Density-matrix bounds for PN⁻ as its bond stretches, (11e, 8o)

The bond length is set to r = 1.3, 1.56, 1.9, 2.3, 2.7, 3.1 and 3.9 Å. At each point H is the Coulomb Hamiltonian of 11 electrons in the 8 natural orbitals of a ²B₁ CASSCF/cc-pVDZ solution, with 6 inner orbitals (4 a₁, 1 b₁, 1 b₂) kept full. This finite model is defined by its integrals in double precision, and its lower bounds say nothing about the continuum.

Orbitals at 1.56 Å (C2v labels; main atomic weights):
1 (a₁): mainly s (σ); P 3s 55%, N 2s 41%
2 (a₁): mixed σ; N 2s 42%, P 3s 28%
3 (a₁): σ; N 2p 58%, P 3p 37%
4 (b₁): π; P 3p 56%, N 2p 43%
5 (b₂): π; P 3p 50%, N 2p 49%
6 (b₁): π*; N 2p 53%, P 3p 43%
7 (b₂): π*; N 2p 50%, P 3p 50%
8 (a₁): σ*; P 3p 47%, N 2p 24%

E(r) is H's lowest doublet eigenvalue, in millihartree (mEh) from −395.102 hartree. The correlation energy will mean its depth below Φ, the high-spin determinant of these orbitals with most weight in that state. How do the lower bounds hold up along this path, and what do they prove about its shape?

Energy bounds are rounded outwards (lower ones down, upper ones up). The gaps and percentages that follow come from the printed numbers.

⟨H⟩ is linear in the one- and two-electron density matrices (the moments), so its minimum under conditions that every state obeys is a lower bound, here certified in interval arithmetic. The minimizing moments are called the optimum. With annihilators a, occupations n = a†a and their total N, ⟨B†B⟩ ≥ 0 for any linear combination B of monomials aa (D), a†a† (Q) or a†a (G). For aaa (T1) or a†aa (T2), the three-electron terms cancel in ⟨B†B + BB†⟩ ≥ 0. With S_z = S = 1/2, the sum rules are ⟨X(N↑ − 6)⟩ = ⟨X(N↓ − 5)⟩ = ⟨XS₊⟩ = 0 for X = 1 or a†a.

Full CI gives the trial state Ψ (²B₁), which is numerically exact, so the gaps below are the lower bounds' own slack.
r | natural occupations | weight of Φ | correlation energy | E ≤
1.3 Å | 2.00 2.00 1.98 1.98 1.95 1.02 0.06 0.02 | 0.95 | 70.0 | 25.713
1.56 Å | 2.00 1.99 1.97 1.97 1.91 1.03 0.10 0.03 | 0.92 | 97.9 | −97.418
1.9 Å | 2.00 1.99 1.95 1.93 1.81 1.05 0.20 0.07 | 0.84 | 142 | −65.657
2.3 Å | 2.00 2.00 1.96 1.84 1.54 1.04 0.47 0.17 | 0.64 | 190 | −2.48
2.7 Å | 2.00 2.00 1.99 1.63 1.24 1.01 0.76 0.38 | 0.40 | 252 | 29.13
3.1 Å | 2.00 2.00 2.00 1.40 1.10 1.00 0.90 0.61 | 0.26 | 321 | 40.55
3.9 Å | 2.00 2.00 2.00 1.14 1.02 1.00 0.98 0.86 | 0.16 | 426 | 46.69
At 2.7 Å, 3.1 Å and 3.9 Å, Φ is a poor reference. It may lie well above the Hartree–Fock determinant, which would make the relative gaps there look smaller.

Lower bounds, with each gap as a share of the correlation energy:
r | DQ | DQG | DQG+T1 | DQG+T1+T2
1.3 Å | −206 (331%) | 20.71 (7.1%) | 22.01 (5.3%) | 25.513 (0.29%)
1.56 Å | −458 (368%) | −104.86 (7.6%) | −103.54 (6.3%) | −97.931 (0.52%)
1.9 Å | −647 (409%) | −77.96 (8.7%) | −76.15 (7.4%) | −67.237 (1.1%)
2.3 Å | −807 (423%) | −20.36 (9.4%) | −16.40 (7.3%) | −7.10 (2.4%)
2.7 Å | −932 (381%) | 12.83 (6.5%) | 16.24 (5.1%) | 23.13 (2.4%)
3.1 Å | −1033 (334%) | 27.07 (4.2%) | 29.20 (3.5%) | 32.45 (2.5%)
3.9 Å | −1170 (286%) | 32.79 (3.3%) | 33.25 (3.2%) | 33.67 (3.1%)
mean seconds | 0.4 | 0.6 | 1.0 | 7.2

Next is the DQG optimum, uncertified. An eigenvalue is the least value of a condition's mean square over B with coefficients of norm 1 (– if above −10⁻⁵). At 1.9 Å, 2.3 Å, 2.7 Å, 3.1 Å and 3.9 Å another doublet is so close that the optimum may resemble a mixture of states.
r | DQG gap | largest difference from Ψ's occupations | T1 eigenvalue | T2 eigenvalue | gap closed by T1
1.3 Å | 5.003 | 0.0097 | −0.0025 | −0.0048 | 26%
1.56 Å | 7.442 | 0.021 | −0.0040 | −0.0078 | 18%
1.9 Å | 12.303 | 0.059 | −0.0095 | −0.018 | 15%
2.3 Å | 17.88 | 0.25 | −0.029 | −0.044 | 22%
2.7 Å | 16.30 | 0.47 | −0.036 | −0.061 | 21%
3.1 Å | 13.48 | 0.53 | −0.061 | −0.093 | 16%
3.9 Å | 13.90 | 0.46 | −0.092 | −0.13 | 3.3%

At 1.56 Å, Ψ has the leading weights |22222100⟩ 0.919, |22220120⟩ 0.026, |22211210⟩ 0.021 (digits are occupations of that point's natural orbitals, in order). The DQG optimum violates T2, for example on orbitals 3 [σ], 6 [π*] and 8 [σ*]. For B = a†₆↓a₈↑a₃↑ (braces are anticommutators), {B†, B} = n₃↑(1−n₆↓)n₈↑ + (1−n₃↑)n₆↓(1−n₈↑) = n₆↓ − n₃↑n₆↓ + n₃↑n₈↑ − n₆↓n₈↑ has the mean 0.002 in Ψ, but −0.002 in that optimum. Alone, this inequality gives E ≥ −104.84, closing 0.3% of the gap.

That optimum also violates T1, for example on orbitals 3 [σ], 4 [π] and 8 [σ*]. For B = a₈↑a₄↓a₃↑, {B†, B} = n₃↑n₄↓n₈↑ + (1−n₃↑)(1−n₄↓)(1−n₈↑) = 1 − n₃↑ − n₄↓ − n₈↑ + n₃↑n₄↓ + n₃↑n₈↑ + n₄↓n₈↑ has the mean 0.0022 in Ψ, but −0.0010 in that optimum. Alone, this inequality gains next to nothing.

At 2.3 Å, where the DQG gap is largest in mEh, Ψ has the leading weights |22222100⟩ 0.642, |22220120⟩ 0.133, |22221110⟩ 0.088. The DQG optimum violates T1, for example on orbitals 3 [P 3pπ] and 6 [N 2pπ]. For B = a₆↓a₆↑a₃↓, {B†, B} = n₃↓n₆↑n₆↓ + (1−n₃↓)(1−n₆↑)(1−n₆↓) = 1 − n₃↓ − n₆↑ − n₆↓ + n₃↓n₆↑ + n₃↓n₆↓ + n₆↑n₆↓ has the mean 0.004 in Ψ, but −0.023 in that optimum. Alone, this inequality gives E ≥ −20.05, closing 1.7% of the gap.

That optimum also violates T2, for example on orbitals 5 [π], 6 [N 2pπ] and 7 [π*]. For B = a†₆↑a₇↓a₅↓, {B†, B} = n₅↓(1−n₆↑)n₇↓ + (1−n₅↓)n₆↑(1−n₇↓) = n₆↑ − n₅↓n₆↑ + n₅↓n₇↓ − n₆↑n₇↓ has the mean 0.011 in Ψ, but −0.023 in that optimum. Alone, this inequality gives E ≥ −20.23, closing 0.7% of the gap.

At 3.9 Å, Ψ has the leading weights |22222100⟩ 0.160, |22211111⟩ 0.160, |22220120⟩ 0.149. The DQG optimum violates T1, for example on orbitals 4 [σ], 5 [π], 7 [π*] and 8 [σ*]. Take B₁ = a₈↓a₈↑a₅↓ and B₂ = a₈↓a₇↑a₄↓.
rounded mean of | Ψ | DQG
{B₁†, B₁} = n₅↓n₈↑n₈↓ + (1−n₅↓)(1−n₈↑)(1−n₈↓) = 1 − n₅↓ − n₈↑ − n₈↓ + n₅↓n₈↑ + n₅↓n₈↓ + n₈↑n₈↓ | 0.350 | 0.469
{B₂†, B₂} = n₄↓n₇↑n₈↓ + (1−n₄↓)(1−n₇↑)(1−n₈↓) | 0.162 | 0.029
{B₁†, B₂} = [n₈↓ + (1−n₈↓)]a†₅↓a†₈↑a₇↑a₄↓ = a†₅↓a†₈↑a₇↑a₄↓ | −0.225 | −0.186
In the last column the cross term's size exceeds the Cauchy–Schwarz limit √(0.469×0.029) = 0.117. For B = B₁ + 2B₂, ⟨B†B + BB†⟩ = 0.469 + 4×0.029 − 4×0.186 = −0.159, against 0.098 in Ψ. Alone, this 2×2 block gains next to nothing.

One point's lower bound and another's upper bound enclose E(3.9 Å) − E(1.56 Å), which the trial energies put at 144.108.
conditions | at least | at most | width over that
DQG | 32.79 − (−97.418) = 130.208 | 46.69 − (−104.86) = 151.55 | 15%
DQG+T1 | 33.25 − (−97.418) = 130.668 | 46.69 − (−103.54) = 150.23 | 14%
DQG+T1+T2 | 33.67 − (−97.418) = 131.088 | 46.69 − (−97.931) = 144.621 | 9.4%
DQG proves that 1.56 Å is the lowest of these points in this orbital space, whereas DQ cannot rule out 1.3 Å, 1.9 Å, 2.3 Å, 2.7 Å, 3.1 Å or 3.9 Å.